A particle in a convex hexagon

The vertices are A(0, 0), B(4, 0), C(5, 2), D(2, 4), E(1, 4) and F(0, 1). Bound the lowest eigenvalue λ of the continuum −∇² with hard walls.

Bounds are rounded outwards (lower ones down, upper ones up), and mean energies are rounded up. Gaps and errors come from the printed bounds.

Each side has a linear function d that vanishes on it, and a point's distance from it is d/|∇d|.

side | function | length | value at (2, 2) | length/distance
AB | d₁ = y | 4 | 2 | 2
BC | d₂ = y + 8 − 2x | √5 | 6 | 5/6
CD | d₃ = 16 − 2x − 3y | √13 | 6 | 13/6
DE | d₄ = 4 − y | 1 | 2 | 1/2
EF | d₅ = 3x + 1 − y | √10 | 5 | 2
FA | d₆ = x | 1 | 2 | 1/2

The area is S = 14.5, the perimeter P = 15.004, and the last column adds up to Q = 8.0000. As 11d₁ + 3d₃ + 2d₅ = 50, the inradius is R ≤ 50/(11 + 3√13 + 2√10) ≤ 1.777. With j = 2.4048255… the first zero of J₀, the classical inequalities for convex regions give:

name | inequality | bound
Hersch | λ ≥ (π/2R)² | 0.7813
Makai | λ ≥ (πP/4S)² | 0.6604
Faber–Krahn | λ ≥ πj²/S | 1.252
Pólya–Szegő | λ ≤ j²Q/2S | 1.596
Pólya | λ ≤ (πP/2S)² | 2.642

Next, |∇ψ|² = (2/3)(∂yψ)² + (1/4)(∂xψ + ∂yψ)² + (1/12)(3∂xψ − ∂yψ)². The longest chords in these directions are 4×(0, 1) (between E and (1, 0)), (16/5)×(1, 1) (between A and (16/5, 16/5)) and (7/5)×(3, −1) (between C and (4/5, 17/5)). On a chord t×v, the squared derivative along v costs at least π²/t², so λ ≥ π²(1/24 + 25/1024 + 25/588) ≥ 1.071.

Barta's bound is the infimum of −∇²φ/φ for a positive φ. With φ = d₁^0.8 d₂^0.5 d₃^0.9 d₄^0.1 d₅^0.9 d₆^0.1 that ratio is

0.16/d₁² + 1.25/d₂² + 1.17/d₃² + 0.09/d₄² + 0.9/d₅² + 0.09/d₆² − 0.8/(d₁d₂) + 4.32/(d₁d₃) + 0.16/(d₁d₄) + 1.44/(d₁d₅) − 0.9/(d₂d₃) + 0.1/(d₂d₄) + 6.3/(d₂d₅) + 0.2/(d₂d₆) − 0.54/(d₃d₄) + 4.86/(d₃d₅) + 0.36/(d₃d₆) − 0.18/(d₄d₅) − 0.54/(d₅d₆).

Exact Bernstein coefficients on 15 triangles show it to be at least 0.932. At (2.2, 1.8), where d = (1.8, 5.4, 6.2, 2.2, 5.8, 2.2), it is 0.9348. This bound is below Faber–Krahn's.

Crouzeix–Raviart elements prove λ₂ ≥ 3.08, so Temple's bound is mean − variance/(3.08 − mean). The trial states are d₁d₂d₃d₄d₅d₆ times a polynomial. The mean energy and variance below belong to the polynomial that is best for Temple, and Rayleigh's upper bound has its own.

degree | terms | mean | variance | Temple | Rayleigh | gap/Rayleigh | time
0 | 1 | 1.557 | 0.6991 | 1.097 | 1.557 | 30% | 9 ms
1 | 3 | 1.626 | 0.537 | 1.256 | 1.448 | 13% | 10 ms
2 | 6 | 1.674 | 0.568 | 1.270 | 1.417 | 10% | 10 ms
4 | 15 | 1.740 | 0.547 | 1.331 | 1.403 | 5.1% | 20 ms
6 | 28 | 1.739 | 0.517 | 1.353 | 1.399 | 3.3% | 40 ms
8 | 45 | 1.727 | 0.4914 | 1.363 | 1.3969 | 2.4% | 60 ms

Lehmann–Goerisch with 716 quintic finite-element functions gives 1.395789 ≤ λ ≤ 1.395791. Measured from the latter, Temple's error at degree 8 is about 30 times Rayleigh's. At F, with 161.6°, ψ grows as r^1.11, but these polynomials as r².